Necessary and sufficient conditions for the finite-range well (1 − r⁶)² to bind

In the continuum in three dimensions, H = −∇² − g v(r) (ħ = 1, mass ½), with v(r) = (1 − r⁶)² for r < 1 and v = 0 beyond. For angular momenta ℓ = 0, 1, 3, 4, 5, 6 and 10, bound the coupling at which the first bound state appears.

Bounds and their coefficients are rounded outwards (lower bounds down, sufficient couplings up). The table of lower bounds and the errors come from the printed numbers.

With t = ln r and λ = ℓ + ½, a sector binds exactly when some w(t), which stands for √r times the radial function, has ∫(w′² + λ²w²) dt < g∫q w² dt, where q = r²v. Hölder's inequality and the sharp Sobolev inequality on the line then require g^p I(p) ≥ C(2λ)^(2p−1), with I(p) = ∫q^p dt and C = p^p Γ(p)²/((p − 1)^(p−1) Γ(2p)) (Glaser–Martin–Grosse–Thirring). p = 1 is Bargmann's condition.

I(1) = ∫₀¹ [r − 2r⁷ + r¹³] dr = 1/2 − 1/4 + 1/14 = 9/28 ≈ 0.321429, so g ≥ 56λ/9
I(5/4) ≈ 0.217863, so g ≥ 8.7260λ^(6/5)
I(3/2) ≈ 0.152381, so g ≥ 8.9514λ^(4/3)
I(2) = ∫₀¹ [r³ − 4r⁹ + 6r¹⁵ − 4r²¹ + r²⁷] dr = 1/4 − 2/5 + 3/8 − 2/11 + 1/28 = 243/3080 ≈ 0.0788961, so g ≥ 8.2218λ^(3/2)
I(3) = ∫₀¹ [r⁵ − 6r¹¹ + 15r¹⁷ − 20r²³ + 15r²⁹ − 6r³⁵ + r⁴¹] dr = 1/6 − 1/2 + 5/6 − 5/6 + 1/2 − 1/6 + 1/42 = 1/42 ≈ 0.0238095, so g ≥ 6.7121λ^(5/3)
I(4) = ∫₀¹ [r⁷ − 8r¹³ + 28r¹⁹ − 56r²⁵ + 70r³¹ − 56r³⁷ + 28r⁴³ − 8r⁴⁹ + r⁵⁵] dr = 1/8 − 4/7 + 7/5 − 28/13 + 35/16 − 28/19 + 7/11 − 4/25 + 1/56 = 59049/7607600 ≈ 0.00776184, so g ≥ 5.7809λ^(7/4)
I(6) = ∫₀¹ [r¹¹ − 12r¹⁷ + 66r²³ − 220r²⁹ + 495r³⁵ − 792r⁴¹ + 924r⁴⁷ − 792r⁵³ + 495r⁵⁹ − 220r⁶⁵ + 66r⁷¹ − 12r⁷⁷ + r⁸³] dr = 1/12 − 2/3 + 11/4 − 22/3 + 55/4 − 132/7 + 77/4 − 44/3 + 33/4 − 10/3 + 11/12 − 2/13 + 1/84 = 1/1092 ≈ 0.000915751, so g ≥ 4.7878λ^(11/6)
p → ∞ is Hardy's bound. q peaks at r ≈ 0.723, where dq/dr = 2r − 16r⁷ + 14r¹³ vanishes, and q ≤ 0.38407 gives g ≥ 2.6036λ².

The resulting lower bounds on g are:
ℓ | p = 1 | 5/4 | 3/2 | 2 | 3 | 4 | 6 | ∞
0 | 3.11 | 3.79 | 3.55 | 2.90 | 2.11 | 1.71 | 1.34 | 0.650
1 | 9.33 | 14.1 | 15.37 | 15.10 | 13.1 | 11.7 | 10.0 | 5.85
3 | 21.7 | 39.2 | 47.5 | 53.8 | 54.1 | 51.7 | 47.5 | 31.8
4 | 28.0 | 53.0 | 66.5 | 78.4 | 82.3 | 80.3 | 75.4 | 52.7
5 | 34.2 | 67.4 | 86.9 | 106 | 115.0 | 114.1 | 109.0 | 78.7
6 | 40.4 | 82.4 | 108 | 136 | 151.9 | 152.9 | 148.0 | 110
10 | 65.3 | 146 | 205 | 279 | 337 | 354.0 | 356.7 | 287

As v never rises, the s wave also needs √g ∫√v dr ≥ π/2 (Calogero–Cohn), and ∫√v dr ≈ 0.857143 gives g ≥ 3.35. Martin's s-wave condition is g² ∫v dr ∫r²v dr ≥ 1. Here ∫v dr = 1 − 2/7 + 1/13 = 72/91 ≈ 0.791209 and ∫r²v dr = 1/3 − 2/9 + 1/15 = 8/45 ≈ 0.177778, so g ≥ 2.66.

Any trial w gives a sufficient coupling, the left side's integral over the right's. Calogero's has a kink at r = R, and the Sobolev optimizers are smooth.
ℓ = 0: √min(r/R, R/r) with R = 0.61 gives 1/0.23578, or 4.25. √sech(ln(r/0.54)) gives (3π/8)/0.293205, or 4.02.
ℓ = 1: min(r/R, R/r)^(3/2) with R = 0.64 gives 3/0.15443, or 19.5. √sech(3 ln(r/0.61)) gives (9π/8)/0.218354, or 16.19.
ℓ = 3: min(r/R, R/r)^(7/2) with R = 0.68 gives 7/0.090463, or 77.4. sech(7 ln(r/0.65)/2) gives (28/3)/0.163368, or 57.14.
ℓ = 4: min(r/R, R/r)^(9/2) with R = 0.68 gives 9/0.074526, or 120.8. sech²(9 ln(r/0.64)/4) gives (72/5)/0.169365, or 85.03.
ℓ = 5: min(r/R, R/r)^(11/2) with R = 0.69 gives 11/0.063238, or 174. sech²(11 ln(r/0.66)/4) gives (88/5)/0.148919, or 118.19.
ℓ = 6: min(r/R, R/r)^(13/2) with R = 0.7 gives 13/0.054815, or 238. sech²(13 ln(r/0.67)/4) gives (104/5)/0.132432, or 157.1.
ℓ = 10: min(r/R, R/r)^(21/2) with R = 0.7 gives 21/0.035389, or 594. sech³(7 ln(r/0.69)/2) gives (192/5)/0.105578, or 363.8.

A validated node count gives the true thresholds, and relative errors are measured from the middle of its interval. The table has them for the better upper bound and for the best finite p above. Its last columns share out the latter's loss, unless that is negligible, between the two inequalities, in the true state (uncertified).
ℓ | between | upper bound's error | p | its error | Hölder's share | Sobolev's
0 | 3.898 and 3.899 | 3.1% | 5/4 | 2.8% | 88% | 12%
1 | 16.022 and 16.023 | 1.0% | 3/2 | 4.1% | 81% | 19%
3 | 56.324 and 56.325 | 1.4% | 3 | 3.9% | 72% | 28%
4 | 84.299 and 84.300 | 0.87% | 3 | 2.4% | 76% | 24%
5 | 117.455 and 117.456 | 0.63% | 3 | 2.1% | 77% | 23%
6 | 155.78 and 155.79 | 0.84% | 4 | 1.9% | 70% | 30%
10 | 360.92 and 360.93 | 0.80% | 6 | 1.2% | 63% | 37%